Band minimum with Rashba spin–orbit coupling, in an oblique lattice with plane group p2

A spin-½ particle in the infinite plane has H = p² + 0.8 p₁σy − 0.8 p₂σx + V, where p₁ and p₂ are the components of −i∇ along ∇x and across it (on the side of ∇y), and

V = −C₁ − 0.8 C₂
C₁ = cos y
C₂ = cos(x + y)

The coordinates are the phases bᵢ·r of the cell's reciprocal basis, so ∇² = ∂x² + 0.5∂x∂y + 1.5∂y², with energies in units of ħ²b₁²/2m. Reciprocal vectors G = (h, j) have integer entries, and |G|² = h² + 0.5hj + 1.5j². Bound its least energy E₁ over all Bloch vectors. Γ is the point k = 0.

Bounds are rounded outwards (lower ones down, upper ones up), and squared distances are rounded up. Percentages come from the printed numbers.

Term by term, V ≥ v = −(1×1 + 0.8×1) = −1.8. First bound E₀, the least energy of p² + V, whose eigenfunction is positive and so fully symmetric.

function | t = p² | mean square
f₁ = 1 | 0 | 1
f₂ = cos x | 1 | 1/2
f₃ = cos y | 1.5 | 1/2
f₄ = cos(x + y) | 3 | 1/2
f₅ = cos 2y | 6 | 1/2
f₆ = cos(x + 2y) | 8 | 1/2

C₁f₁ = f₃
C₂f₁ = f₄
Vf₁ = −f₃ − 0.8 f₄
C₁f₃ = (1/2) f₁ + (1/2) f₅
C₂f₃ = (1/2) f₂ + (1/2) f₆
Vf₃ = −0.5 f₁ − 0.4 f₂ − 0.5 f₅ − 0.4 f₆

Orthogonal to f₁ and f₃, p² + V ≥ t + v ≥ 1 − 1.8 = −0.8. So E = −0.897 is a lower bound if the Schur complement of p² + V − E on f₁ and f₃ is nonnegative. Each other function lowers that by at most the product of its couplings over t + v − E, which leaves [[a, b], [b, c]], with
a = 0.897 − 0.32/2.097 ≥ 0.7444
c = 1.1985 − 0.08/0.097 − 0.125/5.097 − 0.08/7.097 ≥ 0.3379
b = −0.5
As a > 0 and ac ≥ b², E₀ ≥ −0.897. From above, f₁ + u f₃ has energy (−u + 0.75 u²)/(1 + 0.5 u²), and u = 0.56 gives E₀ ≤ −0.280. More functions give −0.4185 ≤ E₀ ≤ −0.4184.

Without V the least energy is min [p² − 0.8 |p|] = −0.16, so E₁ ≥ −1.960. Multiplying the minimizing spinor plane wave by that eigenfunction gives E₁ ≤ E₀ − 0.16 ≤ −0.578. Completing squares, H = (p₁ + 0.4σy)² + (p₂ − 0.4σx)² − 0.32 + V. A gauge field, even a matrix one, can't bring the kinetic energy below that of the spinor's modulus, so this diamagnetic inequality gives E₁ ≥ E₀ − 0.32 ≥ −0.739. Or give a share s of p² to the spin terms and the rest to V, and add the two parts' least energies. These rows include the best of s = 0.1, 0.2, …, 0.9:

s | spin part ≥ | lattice part ≥ | E₁ ≥
0.2 | −0.800 | −0.506 | −1.306
0.4 | −0.400 | −0.629 | −1.029
0.6 | −0.267 | −0.805 | −1.072

V's symmetries, with the spin turned to match, and time reversal leave 1/2 of the zone, a polygon with corners (3/23, −12/23), (−3/23, 12/23), (14/23, −10/23), (9/23, 10/23) and (9/23, −13/23). Keep 142 spinor waves, and use H ≥ p² − 0.8 |p| − 1.8 on the rest, with |p| ≥ |G| − max |k|, in a Schur complement at energy 0.6, to get a lower matrix. Cut the domain into cells, and let μ be the lower matrix's least eigenvalue at k, which is at most the lowest band there. For any point c, μ − |k − c|² is concave in k, so its least value at the corners bounds the whole cell. With rounded entries, eight triangles give E₁ ≥ −0.765:

corners | μ there | c | squared distance to c | least difference
(0, 0), (−3/23, 12/23), (9/46, 5/23) | −0.588, −0.643, −0.653 | (−0.06, 0.3) | 0.130, 0.071, 0.066 | −0.719
(3/23, −12/23), (0, 0), (6/23, −1/23) | −0.643, −0.588, −0.654 | (0.2, −0.28) | 0.101, 0.130, 0.095 | −0.749
(3/23, −12/23), (14/23, −10/23), (6/23, −1/23) | −0.643, −0.664, −0.654 | (0.31, −0.31) | 0.119, 0.094, 0.103 | −0.762
(3/23, −12/23), (14/23, −10/23), (9/23, −13/23) | −0.643, −0.664, −0.664 | (0.39, −0.47) | 0.079, 0.054, 0.014 | −0.722
(9/46, 5/23), (−3/23, 12/23), (9/23, 10/23) | −0.653, −0.643, −0.664 | (0.15, 0.44) | 0.072, 0.078, 0.058 | −0.725
(6/23, −1/23), (0, 0), (9/23, 10/23) | −0.654, −0.588, −0.664 | (0.26, 0.22) | 0.105, 0.169, 0.101 | −0.765
(6/23, −1/23), (1/2, 0), (9/23, 10/23) | −0.654, −0.653, −0.664 | (0.33, 0.2) | 0.103, 0.072, 0.094 | −0.758
(6/23, −1/23), (14/23, −10/23), (1/2, 0) | −0.654, −0.664, −0.653 | (0.48, −0.23) | 0.080, 0.067, 0.083 | −0.736

Ritz's value at about (0.352, 0.260), found by the bisection below, gives E₁ ≤ −0.667324. The slack is the distance to the best upper bound, as a share of E₀ − E₁ ≈ 0.249. Now bisect the worst cell repeatedly, each half keeping its parent's bound if that is better. Here the corner values and distances aren't rounded.

method | E₁ ≥ | slack | time
diamagnetic | −0.739 | 29% | –
sharing, s = 0.4 | −1.029 | 145% | –
three triangles | −1.057 | 156% | 59 ms
eight triangles | −0.761 | 38% | 0.2 s
30 triangles | −0.686 | 7.5% | 0.95 s
120 triangles | −0.66808 | 0.30% | 3.9 s
500 triangles | −0.667328 | 0.0016% | 14 s

So −0.667328 ≤ E₁ ≤ −0.667324. At Γ the band is at least −0.588, so the minimum isn't there. The spin terms gain between 1.55 and 1.56 times what they do without V. At other couplings:

spin–orbit terms times | E₀ − E₁ | without V | a near-best k
0.5 | [0.062, 0.063] | 0.040 | (0.20, −0.05)
1 | [0.248, 0.249] | 0.160 | (0.35, 0.26)
1.5 | [0.549, 0.550] | 0.360 | (0.57, −0.45)